A one-dimensional cluster A₅B with contact forces

The real line holds five bosons A of mass 1 and one particle B of mass 2. H = Σpᵢ²/2mᵢ + Σgᵢⱼδ(xᵢ − xⱼ) over 15 pairs (ħ = 1), where g(AA) = 1 and g(AB) = −4. Is A₅B stable, and where is the bottom E of its spectrum?

Decimal bounds are rounded outwards (lower ones down, upper ones up). Percentages come from the printed bounds.

A pair of reduced mass μ has the cusp exp(−κ|x|), with κ = −μg: κ(AA) = −1 × 1/2 = −1/2 and κ(AB) = 4 × 2/3 = 8/3. So AB is bound at −½ × 8/3 × 4 = −16/3.

Hall–Post: the internal kinetic energy is the sum of the pairs' relative ones with weights (mᵢ + mⱼ)/7, and each weight divides that pair's energy. Dropping the AA repulsion leaves E ≥ −5 × (16/3)/(3/7) = −560/9 ≥ −62.2223.

Barta: E is at least the least Hψ/ψ of any positive ψ. The product ψ of the 15 cusps cancels every δ, and decays in each gap at the rate a = Σκ of the pairs spanning it. With vᵢ = −∂ᵢ ln ψ/mᵢ, the three orderings up to reflection have
ordering | a | v | Hψ/ψ = −Σ½mv² | probability
AAAAAB | 2/3, 7/3, 5, 26/3, 40/3 | −2/3, −5/3, −8/3, −11/3, −14/3, 20/3 | −2/9 − 25/18 − 32/9 − 121/18 − 98/9 − 400/9 = −605/9 | 7/667
AAAABA | 2/3, 7/3, 5, 26/3, 2/3 | −2/3, −5/3, −8/3, −11/3, 4, 2/3 | −2/9 − 25/18 − 32/9 − 121/18 − 16 − 2/9 = −253/9 | 140/667
AAABAA | 2/3, 7/3, 5, 7/3, 2/3 | −2/3, −5/3, −8/3, 4/3, 5/3, 2/3 | −2/9 − 25/18 − 32/9 − 16/9 − 25/18 − 2/9 = −77/9 | 520/667
The least value, in AAAAAB, proves E ≥ −605/9 ≥ −67.2223. The probabilities go as 1/Πa, and averaging gives E ≤ −385/29 ≤ −13.2758.

The v need not be a gradient. Squaring ∂ᵢ + mᵢvᵢ proves E ≥ −max Σ½mv² whenever the separation speeds of two neighbours, before and after their exchange, add up to at least −2g: −2 for AA and 8 for AB. The optimum rounds to this, with v reversed and negated in mirror images.
ordering | v | Σ½mv²
AAAAAB | 0, −0.14, −1.14, −2.14, −3.14, 3.28 | 18.6376
AAAABA | −0.31, −1.31, −2.31, −3.31, 1.89, 3.47 | 18.64475
AAABAA | −1.37, −2.37, −3.37, 0.63, 3.43, 2.43 | 18.65715
In AAABAA, for instance, AA has 2 × (−1) = −2, AB has 4 + 4 = 8 with AABAAA and BA has 2.8 + 5.2 = 8 with AAAABA. Hence E ≥ −18.65715.

For an upper bound, let the rate in a gap depend freely on the two groups that it separates: a = 1.6 for A–A₄B, 10.1 for B–A₅, 3.8 for A₂–A₃B, 8.2 for AB–A₄ and 6.1 for A₃–A₂B.
ordering | probability | v | Σ½mv² | contacts Σga
AAAAAB | 0.0478 | −1.6, −2.2, −2.3, −2.1, −1.9, 5.05 | 35.86 | 1.6 + 3.8 + 6.1 + 8.2 − 40.4 = −20.7
AAAABA | 0.3015 | −1.6, −2.2, −2.3, −2.1, 3.3, 1.6 | 20.72 | 1.6 + 3.8 + 6.1 − 32.8 − 6.4 = −27.7
AAABAA | 0.6507 | −1.6, −2.2, −2.3, 1.15, 2.2, 1.6 | 11.37 | 1.6 + 3.8 − 24.4 − 15.2 + 1.6 = −32.6
The unrounded entries give E ≤ −15.1964, and sums of 3, 8 and 24 such functions, which lack in–out correlation between identical particles, give −15.2556, −15.3672 and −15.4109 (1.1 s).

Against E ≤ −15.4109, relative gaps are 304% for Hall–Post, 336% for Barta and 21% for the unrounded v, whose bound is −18.6490 (20 ms). Dropping the AA repulsion lowers that to −29.014.

The same bound on the fragments gives thresholds of at least −16.3422 for A + A₄B, at least −13.4274 for A₂ + A₃B, at least −9.7979 for A₃ + A₂B, −16/3 for AB + A₄ and 0 for B + A₅. The upper bound is not below the value for A + A₄B, so stability is left open.